Which occupied and virtual blocks of T1 and T2 matter: 12 electrons in 8 orbitals of nitrosyl chloride with its N–Cl bond stretched to 3.95 Å

Nitrosyl chloride (ClNO, SMILES O=NCl), with its N–Cl bond stretched from 1.79 to 3.95 Å. It lies in the xy plane. Bond lengths in Å: O–N 1.16. We keep 12 electrons in 8 localized RHF/cc-pVDZ orbitals, and freeze the other 20. Filled in the mean field: 1 = s(Cl), 2 = sp(N), 3 = σ(N–Cl), 4 = πz(O–N), 5 = pz(Cl), 6 = p(Cl). Empty: 7 = πz*(O–N), 8 = σ*(O–N–Cl).

H = Σ h_pq E_pq + ½ Σ (pq|rs)(E_pq E_rs − δ_qr E_ps), where E_pq = a_p†a_q + b_p†b_q, and a and b annihilate up and down electrons. Our bounds are for this finite model, defined by these rounded integrals, with h_pq = h_qp, (pq|rs) = (qp|rs) = (rs|pq) and all others zero. Repulsion integrals under 2 were replaced by their mean field. All energies are in millihartree.
h11 = −4653, h22 = −3942, h33 = −3827, h44 = −3441, h55 = −3938, h66 = −3938, h77 = −3317, h88 = −3538, h12 = −2, h13 = −78, h18 = 41, h23 = −35, h28 = −72, h38 = 212, h45 = −1, h47 = 289, h57 = −6
(11|11) = 574, (11|22) = 137, (11|33) = 434, (11|44) = 120, (11|55) = 520, (11|66) = 520, (11|77) = 127, (11|88) = 206, (22|22) = 797, (22|33) = 240, (22|44) = 445, (22|55) = 136, (22|66) = 136, (22|77) = 590, (22|88) = 509, (33|33) = 388, (33|44) = 196, (33|55) = 387, (33|66) = 387, (33|77) = 216, (33|88) = 270, (44|44) = 629, (44|55) = 120, (44|66) = 120, (44|77) = 577, (44|88) = 457, (55|55) = 516, (55|66) = 459, (55|77) = 126, (55|88) = 193, (66|66) = 516, (66|77) = 126, (66|88) = 193, (77|77) = 626, (77|88) = 493, (88|88) = 475
(13|13) = 86, (15|15) = 112, (16|16) = 112, (18|18) = 22, (23|23) = 21, (24|24) = 31, (27|27) = 88, (28|28) = 72, (34|34) = 3, (35|35) = 22, (36|36) = 22, (37|37) = 5, (38|38) = 130, (47|47) = 179, (48|48) = 13, (56|56) = 29, (58|58) = 6, (68|68) = 6, (78|78) = 21
(11|13) = −5, (11|18) = 2, (11|23) = 4, (11|28) = 9, (11|38) = −152, (11|47) = −8, (11|57) = 3, (22|13) = 16, (22|16) = 2, (22|18) = −9, (22|23) = −3, (22|38) = 183, (22|47) = −162, (22|57) = −3, (33|13) = 8, (33|18) = −4, (33|23) = 4, (33|28) = 9, (33|38) = −78, (33|47) = −24, (33|57) = 2, (44|13) = 12, (44|16) = −2, (44|18) = −6, (44|38) = 147, (44|47) = 78, (44|57) = −3, (55|23) = 4, (55|28) = 9, (55|38) = −128, (55|47) = −8, (55|57) = 3, (66|23) = 4, (66|28) = 9, (66|38) = −128, (66|47) = −8, (66|57) = 3, (77|13) = 13, (77|18) = −7, (77|38) = 168, (77|47) = −38, (77|57) = −3, (88|13) = 12, (88|18) = −7, (88|28) = 3, (88|38) = 123, (88|47) = −29, (88|57) = −2
(13|18) = −44, (13|28) = 2, (13|38) = 4, (13|47) = −2, (18|38) = −2, (23|28) = 39, (24|27) = −51, (28|38) = −3, (34|37) = −2, (34|48) = 6, (34|78) = −4, (35|58) = −11, (36|68) = −11, (37|48) = −3, (37|78) = 10, (38|47) = −22, (38|57) = −2, (48|78) = −4

We want the energy E of the lowest singlet to within 0.7, using only some blocks of the three-index conditions. A block takes each factor from one class of the mean field's orbitals: occupied (o), {1,2,3,4,5,6}; virtual (v), {7,8}. The variational 2-RDM (two-electron reduced density matrix) lower bound, or bootstrap, is a semidefinite program. Its unknowns are the one- and two-body moments (expectation values), and it minimizes ⟨H⟩ under conditions that the true state meets. The moments that it finds, the minimizer, need not be those of any state. They can be taken real, and averaged over spin rotations and the changes of orbitals' signs that leave H unchanged. We start with the sum rules ⟨N⟩ = 12, ⟨E_pq N⟩ = 12⟨E_pq⟩ and ⟨S²⟩ = 0, and with ⟨O†O⟩ ≥ 0 for every O that removes two electrons (the P condition), adds two (Q) or moves one (G). At each step we try further conditions, shortlist them, and from that list keep the cheapest that meets the target, or else the cheapest that gains at least nine tenths as much as the best. A new block can be a matrix of its own, or share one with other blocks, which adds the entries between them. If it joins the last matrix that we kept, we count only the rise in cost.

For orbital 1, say, α1 = a1†a1, β1 = b1†b1, α1′ = 1 − α1, n1 = E11, m1 = 2 − n1, S1 is its spin, and z1 and d1 project on zero and double occupation. A configuration lists the number of electrons in each orbital. The upper bound comes from a truncated configuration-interaction (CI) trial state, here CI in the configurations 22222200, 22122201, 22022202, 22202220, 22102221, 22002222, 20222220, 22112211, 20122221, 20022222, 22012212 and 21122202, at −27643.66. Its main configurations, with their weights rounded down, are 22222200 42.8%, 22122201 28.9%, 22022202 23.9%, 22202220 1.5%, 22102221 1.0%, 22002222 0.97%. We build several such states with the help of full CI, which is affordable here, and pick one with a small error. Full CI also guides the search, by showing how much is left to gain. Numbers are computed in floating point unless they are called proved. Proved bounds are rounded outwards. Unproved energies and gains can be off by 1 in their last digit, as we round them so that they add up. Working uses the printed numbers, an expectation value given without working uses the unrounded moments, and a 0 may be a small number rounded.

Step 1. P, Q and G give −27646.83, which leaves a gap of 3.17. We show a few of the moments, rounded, in units of 10⁻⁴. We mostly pick ones that differ a lot from the trial state's, or that a test below depends on.
moment | meaning | trial state | minimizer
z4 | πz(O–N) empty | 359 | 391
m3m4 | holes in σ(N–Cl) times holes in πz(O–N) | 636 | 1060
m4n8 | holes in πz(O–N) times electrons in σ*(O–N–Cl) | 636 | 1081
S7·S8 | spin correlation of πz*(O–N) and σ*(O–N–Cl) | −1 | 45
E74² | a pair from πz(O–N) to πz*(O–N) | −3705 | −3814
E43E87 | electrons from σ(N–Cl) to πz(O–N) and from πz*(O–N) to σ*(O–N–Cl) | 280 | 867
E83E74 | electrons from σ(N–Cl) to σ*(O–N–Cl) and from πz(O–N) to πz*(O–N) | 59 | 543
Against the trial state, the minimizer changes the terms of H that move no electrons by +3.5. Among the others, it saves most on moving two electrons from σ(N–Cl) and πz(O–N) to πz*(O–N) and σ*(O–N–Cl) (−2.4), then a pair from πz(O–N) to πz*(O–N) (−2.0), then a pair from sp(N) to σ*(O–N–Cl) (−1.4).

To find the numbered tests, we scan thousands of simple three-index inequalities at the minimizer, and pick a few that it breaks, favouring short ones with a large estimated gain.

Erdahl's T2 condition is ⟨O†O + OO†⟩ ≥ 0 for any sum O of products of a creator followed by two annihilators. The three-body terms cancel.
(1) This tests the amplitude for moving two electrons from σ(N–Cl) and πz*(O–N) to πz(O–N) and σ*(O–N–Cl) with the T2 operators u = b4†a4a7 and v = b3†a4a8, writing (u,v) for ⟨u†v + vu†⟩.
(u,u) = ⟨α4β4′α7 + α4′β4α7′⟩ = ⟨α4′ − α4′β4′ − α4′α7 + β4′α7⟩ = 409 − 391 − 409 + 401 = 10
(v,v) = ⟨β3′α4α8 + β3α4′α8′⟩ = ⟨α4′ − β3′α4′ + β3′α8 − α4′α8⟩ = 409 − 252 + 2474 − 289 = 2342
(u,v) = ⟨−a8†b4†b3a7⟩ = −287
For O = 11u + v, (O,O) = 121(10) + 2342 + 22(−287) = −2762, which is impossible. The trial state gives 862.

T1 is like T2, but for products of three annihilators.
(2) This tests the amplitude for moving two electrons from σ(N–Cl) and πz(O–N) to πz*(O–N) and σ*(O–N–Cl) with the T1 operators u = a4b7a8, v = a4a7b8 and w = a3a4b4.
(u,u) = ⟨α4β7α8 + α4′β7′α8′⟩ = ⟨α4′ − α4′β7 − α4′α8 + β7α8⟩ = 409 − 401 − 289 + 262 = −19, which is already impossible
(v,v) = ⟨α4α7β8 + α4′α7′β8′⟩ = ⟨α4′ − α4′α7 − α4′β8 + α7β8⟩ = 409 − 409 − 251 + 262 = 11
(w,w) = ⟨α3α4β4 + α3′α4′β4′⟩ = ⟨1 − α3′ − α4′ − β4′ + α3′α4′ + α3′β4′ + α4′β4′⟩ = 10000 − 3974 − 409 − 409 + 278 + 252 + 391 = 6129
(u,v) = ⟨−a7†b8†b7a8⟩ = 30
(u,w) = ⟨a8†b7†b4a3⟩ = 310
(v,w) = ⟨−a7†b8†b4a3⟩ = −349
For O = 10u − 7v − w, (O,O) = 100(−19) + 49(11) + 6129 − 140(30) − 20(310) + 14(−349) = −10518, which is impossible. The trial state gives 5285.

A condition's cost is its number of Lagrange multipliers: one for an equation or inequality, and r(r + 1)/2 for each spin block with r rows, which makes 6304 for P, Q and G. Its least eigenvalue is that of its matrix at the current minimizer, in the moments' units, with a row for each distinct product of operators. Its gain is the rise in the bound when we add it and solve again.
condition | cost | least eigenvalue | gain
T1 on ooo | 2695 | 4465 | 0.00
T1 on oov | 3093 | −24 | 0.03
T1 on ovv | 321 | −62 | 0.09
T1 on vvv | 3 | 4580 | 0.00
T2 on o†oo | 27531 | −36 | 0.21
T2 on o†ov | 13068 | −58 | 0.65
T2 on o†vv | 321 | 4464 | 0.00
T2 on v†oo | 3093 | 4447 | 0.00
T2 on v†ov | 1476 | −62 | 0.08
T2 on v†vv | 39 | −50 | 0.03
We keep T2 on o†ov, and the gap falls to 2.52.

Step 2.
moment | meaning | trial state | minimizer
m3m4 | holes in σ(N–Cl) times holes in πz(O–N) | 636 | 1239
m3n7 | holes in σ(N–Cl) times electrons in πz*(O–N) | 698 | 1267
m4n8 | holes in πz(O–N) times electrons in σ*(O–N–Cl) | 636 | 1241
E83 | an electron from σ(N–Cl) to σ*(O–N–Cl) | 1298 | 1272
E83n7 | an electron from σ(N–Cl) to σ*(O–N–Cl), times electrons in πz*(O–N) | 82 | −516
With K = n7 + n8 electrons excited, ⟨K(K − 1)⟩/⟨K⟩ would be 1 for double excitations alone. It is 0.81 in the trial state and 0.94 in the minimizer, whose excitations come in larger bunches.

(3) This tests the amplitude for moving a pair from σ(N–Cl) to σ*(O–N–Cl) with the T1 operators u = a3a7b8, v = a7a8b8 and w = a3b3a7.
(u,u) = ⟨α3α7β8 + α3′α7′β8′⟩ = ⟨α3′ − α3′α7 − α3′β8 + α7β8⟩ = 1499
(v,v) = ⟨α7α8β8 + α7′α8′β8′⟩ = ⟨1 − α7 − α8 − β8 + α7α8 + α7β8 + α8β8⟩ = 4640
(w,w) = ⟨α3β3α7 + α3′β3′α7′⟩ = ⟨α7 + α3′β3′ − α3′α7 − β3′α7⟩ = 2285
(u,v) = ⟨a8†a3 − a8†a3α7 − a8†a3β8⟩ = 2682
(u,w) = ⟨b8†b3α3′ − b8†b3α7⟩ = −1789
(v,w) = ⟨a8†b8†b3a3⟩ = −3291
For O = 3u − 3v − 2w, (O,O) = 9(1499) + 9(4640) + 4(2285) − 18(2682) − 12(−1789) + 12(−3291) = −1909, which is impossible. The trial state gives 651.

(4) This tests the amplitude for moving a pair from σ(N–Cl) to σ*(O–N–Cl) with the T2 operators u = b4†a3b3, v = b4†a8b8 and w = b4†b3a8.
(u,u) = ⟨α3β3β4′ + α3′β3′β4⟩ = ⟨β4′ + α3′β3′ − α3′β4′ − β3′β4′⟩ = 2242
(v,v) = ⟨β4′α8β8 + β4α8′β8′⟩ = ⟨1 − β4′ − α8 − β8 + β4′α8 + β4′β8 + α8β8⟩ = 4688
(w,w) = ⟨β3β4′α8 + β3′β4α8′⟩ = ⟨β3′ − β3′β4′ − β3′α8 + β4′α8⟩ = 1511
(u,v) = ⟨a8†b8†b3a3⟩ = −3291
(u,w) = ⟨a8†a3β3′ − a8†a3β4′⟩ = −1785
(v,w) = ⟨b8†b3 − b8†b3β4′ − b8†b3α8⟩ = 2686
For O = 2u + 2v − w, (O,O) = 4(2242) + 4(4688) + 1511 + 8(−3291) − 4(−1785) − 4(2686) = −701, which is impossible. The trial state gives 214.

From here on we list a block on its own only if its least eigenvalue is negative, and among the six lowest for single blocks. We try only a few shared matrices: up to five that add a block to the last matrix that we kept and, from step 3, up to two that pair new blocks of the other type, T1 or T2. Where there are more to choose from, we compare their least eigenvalues, and favour low ones. We solve with 14 conditions, and list 10.
condition | cost | least eigenvalue | gain
T1 on oov | 3093 | −0.24 | 0.00
T1 on ovv | 321 | −33 | 0.04
T2 on o†oo | 27531 | −1.6 | 0.02
T2 on v†ov | 1476 | −33 | 0.04
T2 on v†vv | 39 | −32 | 0.03
T2 on o†ov and o†oo in one matrix | 65115 | −36 | 0.28
T2 on o†ov and o†vv in one matrix | 4209 | −47 | 0.12
T2 on o†ov and v†oo in one matrix | 15621 | −54 | 0.35
T2 on o†ov and v†ov in one matrix | 10116 | −38 | 0.22
T2 on o†ov and v†vv in one matrix | 1335 | −58 | 0.07
The last addition has cut the gain of T2 on o†oo from 0.21 to 0.02. We keep T2 on o†ov and v†oo in one matrix, and the gap falls to 2.17.

Step 3.
moment | meaning | trial state | minimizer
d7 | πz*(O–N) doubly occupied | 401 | 452
m5 | holes in pz(Cl) | 0 | 177
S5·S8 | spin correlation of pz(Cl) and σ*(O–N–Cl) | 0 | −90
E83 | an electron from σ(N–Cl) to σ*(O–N–Cl) | 1298 | 1129
E83n7 | an electron from σ(N–Cl) to σ*(O–N–Cl), times electrons in πz*(O–N) | 82 | −462

(5) This tests the amplitude for moving two electrons from σ(N–Cl) and πz(O–N) to πz*(O–N) and σ*(O–N–Cl) with the T2 operators u = b7†a7b8, v = a4†a3a7 and w = b7†b3a4.
(u,u) = ⟨α7β7′β8 + α7′β7β8′⟩ = ⟨β7 − α7β7 + α7β8 − β7β8⟩ = 462 − 452 + 239 − 262 = −13, which is already impossible
(v,v) = ⟨α3α4′α7 + α3′α4α7′⟩ = ⟨α3′ − α3′α4′ − α3′α7 + α4′α7⟩ = 3992 − 244 − 260 + 394 = 3882
(w,w) = ⟨β3α4β7′ + β3′α4′β7⟩ = ⟨1 − β3′ − α4′ − β7 + β3′α4′ + β3′β7 + α4′β7⟩ = 10000 − 3992 − 396 − 462 + 251 + 260 + 387 = 6048
(u,v) = ⟨−a4†b8†b7a3⟩ = −200
(u,w) = ⟨−a7†b8†b3a4⟩ = −248
(v,w) = 0
For O = 20u + v + w, (O,O) = 400(−13) + 3882 + 6048 + 40(−200) + 40(−248) + 2(0) = −13190, which is impossible. The trial state gives 6456.

(6) This tests the amplitude for moving an electron from σ(N–Cl) to σ*(O–N–Cl) with the T1 operators u = a3a7b8, v = a7a8b8 and w = a4a8b8.
(u,u) = ⟨α3α7β8 + α3′α7′β8′⟩ = ⟨α3′ − α3′α7 − α3′β8 + α7β8⟩ = 1493
(v,v) = ⟨α7α8β8 + α7′α8′β8′⟩ = ⟨1 − α7 − α8 − β8 + α7α8 + α7β8 + α8β8⟩ = 4419
(w,w) = ⟨α4α8β8 + α4′α8′β8′⟩ = ⟨α4′ − α4′α8 − α4′β8 + α8β8⟩ = 2415
(u,v) = ⟨a8†a3 − a8†a3α7 − a8†a3β8⟩ = 2605
(u,w) = ⟨a4†a8†a7a3⟩ = 95
(v,w) = ⟨−a7†a4 + a7†a4α8 + a7†a4β8⟩ = −182
For O = 12u − 7v − w, (O,O) = 144(1493) + 49(4419) + 2415 − 168(2605) − 24(95) + 14(−182) = −8530, which is impossible. The trial state gives 1593.

We solve with 14 conditions, and list 10.
condition | cost | least eigenvalue | gain
T1 on ovv | 321 | −39 | 0.04
T2 on o†oo | 27531 | −1.9 | 0.01
T2 on v†ov | 1476 | −23 | 0.03
T2 on v†vv | 39 | −35 | 0.02
T2 on o†ov, v†oo and o†oo in one matrix | 83367 | −32 | 0.71
T2 on o†ov, v†oo and o†vv in one matrix | 6117 | −28 | 0.15
T2 on o†ov, v†oo and v†ov in one matrix | 14292 | −43 | 0.63
T2 on o†ov, v†oo and v†vv in one matrix | 1971 | −90 | 0.14
T1 on ovv and vvv in one matrix | 372 | −63 | 0.18
T1 on ooo and ovv in one matrix | 4816 | −52 | 0.06
We keep T2 on o†ov, v†oo and o†oo in one matrix, and the gap falls to 1.46.

Step 4.
moment | meaning | trial state | minimizer
d7 | πz*(O–N) doubly occupied | 401 | 453
m5 | holes in pz(Cl) | 0 | 174
S5·S8 | spin correlation of pz(Cl) and σ*(O–N–Cl) | 0 | −91
E83 | an electron from σ(N–Cl) to σ*(O–N–Cl) | 1298 | 1157
E83n7 | an electron from σ(N–Cl) to σ*(O–N–Cl), times electrons in πz*(O–N) | 82 | −266
Against the trial state, the minimizer changes the terms of H that move no electrons by +1.40. Among the others, it saves most on moving an electron from σ(N–Cl) to σ*(O–N–Cl) (−2.88), then two electrons from σ(N–Cl) and πz(O–N) to πz*(O–N) and σ*(O–N–Cl) (−1.35), then a pair from sp(N) to σ*(O–N–Cl) (−0.96).

(7) This tests the amplitude for moving an electron from σ(N–Cl) to σ*(O–N–Cl) with the T2 operators u = b7†a7b8, v = α7a3 and w = β7a3.
(u,u) = ⟨α7β7′β8 + α7′β7β8′⟩ = ⟨β7 − α7β7 + α7β8 − β7β8⟩ = 459 − 453 + 161 − 194 = −27, which is already impossible
(v,v) = ⟨α3α7 + α3′α7⟩ = ⟨α7⟩ = 459
(w,w) = ⟨α3β7 + α3′β7⟩ = ⟨β7⟩ = 459
(u,v) = ⟨a7†b8†b7a3⟩ = −33
(u,w) = ⟨−a7†b8†b7a3⟩ = 33
(v,w) = ⟨α7β7⟩ = 453
For O = 2u + v − w, (O,O) = 4(−27) + 459 + 459 + 4(−33) − 4(33) − 2(453) = −360, which is impossible. The trial state gives 38.

We solve with 12 conditions, and list 8.
condition | cost | least eigenvalue | gain
T1 on ovv | 321 | −59 | 0.06
T2 on v†ov | 1476 | −38 | 0.05
T2 on v†vv | 39 | −59 | 0.04
T2 on o†ov, v†oo, o†oo and o†vv in one matrix | 11841 | −32 | 0.53
T2 on o†ov, v†oo, o†oo and v†ov in one matrix | 26820 | −63 | 0.51
T2 on o†ov, v†oo, o†oo and v†vv in one matrix | 3879 | −99 | 0.12
T1 on oov and ovv in one matrix | 5322 | −76 | 0.08
T1 on ooo and ovv in one matrix | 4816 | −68 | 0.07
We keep T2 on o†ov, v†oo, o†oo and o†vv in one matrix, and the gap falls to 0.93.

Step 5.
moment | meaning | trial state | minimizer
m5 | holes in pz(Cl) | 0 | 87
S5·S8 | spin correlation of pz(Cl) and σ*(O–N–Cl) | 0 | −44
S7·S8 | spin correlation of πz*(O–N) and σ*(O–N–Cl) | −1 | 38
E83n7 | an electron from σ(N–Cl) to σ*(O–N–Cl), times electrons in πz*(O–N) | 82 | −33
E83E74 | electrons from σ(N–Cl) to σ*(O–N–Cl) and from πz(O–N) to πz*(O–N) | 59 | 344

(8) This tests the spins and occupations of πz(O–N), πz*(O–N) and σ*(O–N–Cl) with the T1 operators u = a4a7b8, v = a4b7a8 and w = a3a4b7.
(u,u) = ⟨α4α7β8 + α4′α7′β8′⟩ = ⟨α4′ − α4′α7 − α4′β8 + α7β8⟩ = 379 − 376 − 172 + 160 = −9, which is already impossible
(v,v) = ⟨α4β7α8 + α4′β7′α8′⟩ = ⟨α4′ − α4′β7 − α4′α8 + β7α8⟩ = 379 − 371 − 182 + 160 = −14, which is already impossible
(w,w) = ⟨α3α4β7 + α3′α4′β7′⟩ = ⟨β7 + α3′α4′ − α3′β7 − α4′β7⟩ = 446 + 176 − 183 − 371 = 68
(u,v) = ⟨−a7†b8†b7a8⟩ = 26
(u,w) = ⟨−a7†b8†b7a3⟩ = 28
(v,w) = ⟨−a8†a3α4′ + a8†a3β7⟩ = −0 + (−22) = −22
For O = 2u − 2v − w, (O,O) = 4(−9) + 4(−14) + 68 − 8(26) − 4(28) + 4(−22) = −432, which is impossible. The trial state gives 194.

We solve with 10 conditions, and list 7.
condition | cost | least eigenvalue | gain
T1 on ovv | 321 | −44 | 0.06
T2 on v†ov | 1476 | −35 | 0.05
T2 on v†vv | 39 | −45 | 0.04
T2 on o†ov, v†oo, o†oo, o†vv and v†ov in one matrix | 28116 | −57 | 0.43
T2 on o†ov, v†oo, o†oo, o†vv and v†vv in one matrix | 4083 | −82 | 0.11
T1 on oov and ovv in one matrix | 5322 | −56 | 0.07
T1 on ooo and ovv in one matrix | 4816 | −51 | 0.07
We keep T2 on o†ov, v†oo, o†oo, o†vv and v†ov in one matrix, and the gap falls to 0.50.

T2′ extends T2 by letting each of its two squares add its own single annihilators, on any of the same orbitals, to O.
These five additions cost 152013, and meet the target. For comparison, P, Q and G would leave 2.29 with all of T1 at a cost of 15792, or 0.48 with all of T2′ at a cost of 164856.

For the conditions that we kept, the Lagrange multipliers write H as a constant plus terms with nonnegative expectation values (a sum-of-squares certificate, too long to print). Rounding them and the trial state, checking in exact arithmetic and rounding the result outwards proves −27644.16 ≤ E ≤ −27643.65.
Evaluating the certificate in the trial state shows where the remaining gap is, rounded so as to add up: 0.02 in P, 0.05 in Q and 0.43 in T2 on o†ov, v†oo, o†oo, o†vv and v†ov in one matrix. The other condition has under 0.01. Full CI gives −27643.96, so 0.30 of the gap is the trial state's own error.